Consistent marginals for the spin-(5/2, 1, 1) Heisenberg diamond chain

Each cell n ∈ ℤ has spins aₙ, bₙ and cₙ of lengths 5/2, 1 and 1 (ħ = 1), and

H = Σₙ [aₙ·bₙ + aₙ·cₙ + bₙ·aₙ₊₁ + cₙ·aₙ₊₁ + 0.5 bₙ·cₙ].

Bound the ground-state energy per cell, e, by requiring a cluster's density matrix to look translation invariant.

Gaps and percentages come from the printed, rounded numbers. A tiny safety margin can put a bound just below a level that is a round number.

On the consecutive sites a₁, b₁, c₁, a₂, b₂ (written a₁…b₂), sharing each term equally among its copies gives

K = (1/2) (a₁·b₁ + a₂·b₂ + b₁·c₁) + a₁·c₁ + b₁·a₂ + c₁·a₂,

whose translates add up to H. The lowest sectors of K begin at −9.732 for total spin 1 (19 multiplets), −11.6401 for 2 (25) and −10.648 for 3 (26). So e ≥ −11.641 (bounds are verified and rounded outwards). Averaged over translations, the true state has the same reduced density matrix (marginal) on a₁b₁ and a₂b₂, and minimizing ⟨K⟩ under that condition raises the bound to −11.5. To see what matters, each row below requires one more operator to have the same mean on all its copies in the cluster. Each was picked for its gain and simplicity, from up to 13 tried at that step.

operator | copies' means in the previous optimal density matrix | e ≥ | part of the full gain so far
aₙ·bₙ | −2.73, −3.28 | −11.5 | 100%

The multipliers of these conditions add terms that cancel between translates. Rounded, they give the certificate

K′ = a₁·b₁ + a₁·c₁ + b₁·a₂ + c₁·a₂ + 0.5 b₁·c₁.

The cluster also holds b₂, which this operator leaves free but the sectors count. The lowest sectors of K′ begin at −11.50000 for total spin 2, −11.50000 for 3 and −11.5 for 4. So e ≥ −11.50001. The last row's −11.5 was confirmed in exact arithmetic, in a separate certificate.

Matrix-product states of bond dimension χ give e ≤ −10.482 (χ = 2), −11.013 (χ = 4), −11.120 (χ = 8), −11.128 (χ = 16) and −11.130 (χ = 32). The best product state found has −9.500, so the correlation energy is about 1.630. The table's three lower bounds impose no condition, equal means for the terms of H, and equal marginals. The gap from the third to −11.130 is given relative to the correlation energy.

best cluster tried of each length | states | no condition | terms of H | marginals | gap | time
a₁…a₂ | 324 | −11.5 | −11.5 | −11.5 | 23% | 0.5 s
a₁…b₂ | 972 | −11.641 | −11.5 | −11.5 | 23% | 0.5 s
a₁…c₂ | 2916 | −11.628 | −11.50001 | −11.50001 | 23% | 0.8 s
b₁…b₃ | 8748 | −11.876 | −11.50001 | −11.50001 | 23% | 4 s

Hence −11.5 ≤ e ≤ −11.130. The lower bound comes from the marginals on a₁…a₂, by a separate certificate that is not printed. On b₁…b₃, operators outside H add nothing to the digits of −11.50001.

uncertified mean | optimum on 5 spins | on 7 | trial state
aₙ·bₙ | −3.000 | −3.000 | −2.908
aₙ·cₙ | −3.000 | −3.000 | −2.908
bₙ·aₙ₊₁ | −3.000 | −3.000 | −2.908
cₙ·aₙ₊₁ | −3.000 | −3.000 | −2.908
bₙ·cₙ | 1.000 | 1.000 | 1.000

The optimum has entropy 2.32 bits on a₁…b₂ but 2.86 on a₁b₁, a drop that no translation-invariant state can have. On b₁…b₃ the drop is 2.9 bits.

With coefficient g on O = bₙ·cₙ, equal marginals within b₁…b₃ and freshly optimized trial states with χ ≤ 16 give:

g | e ≥ | e ≤ | product state | gap | ⟨O⟩ at the optimum | in the trial state
0.25 | −11.751 | −11.378 | −9.750 | 23% | 1.000 | 1.000
0.5 | −11.50001 | −11.128 | −9.500 | 23% | 1.000 | 1.000
0.75 | −11.251 | −10.878 | −9.250 | 23% | 1.000 | 1.000
1 | −11.001 | −10.628 | −9.000 | 23% | 1.000 | 1.000
1.5 | −10.501 | −10.128 | −8.500 | 23% | 1.000 | 1.000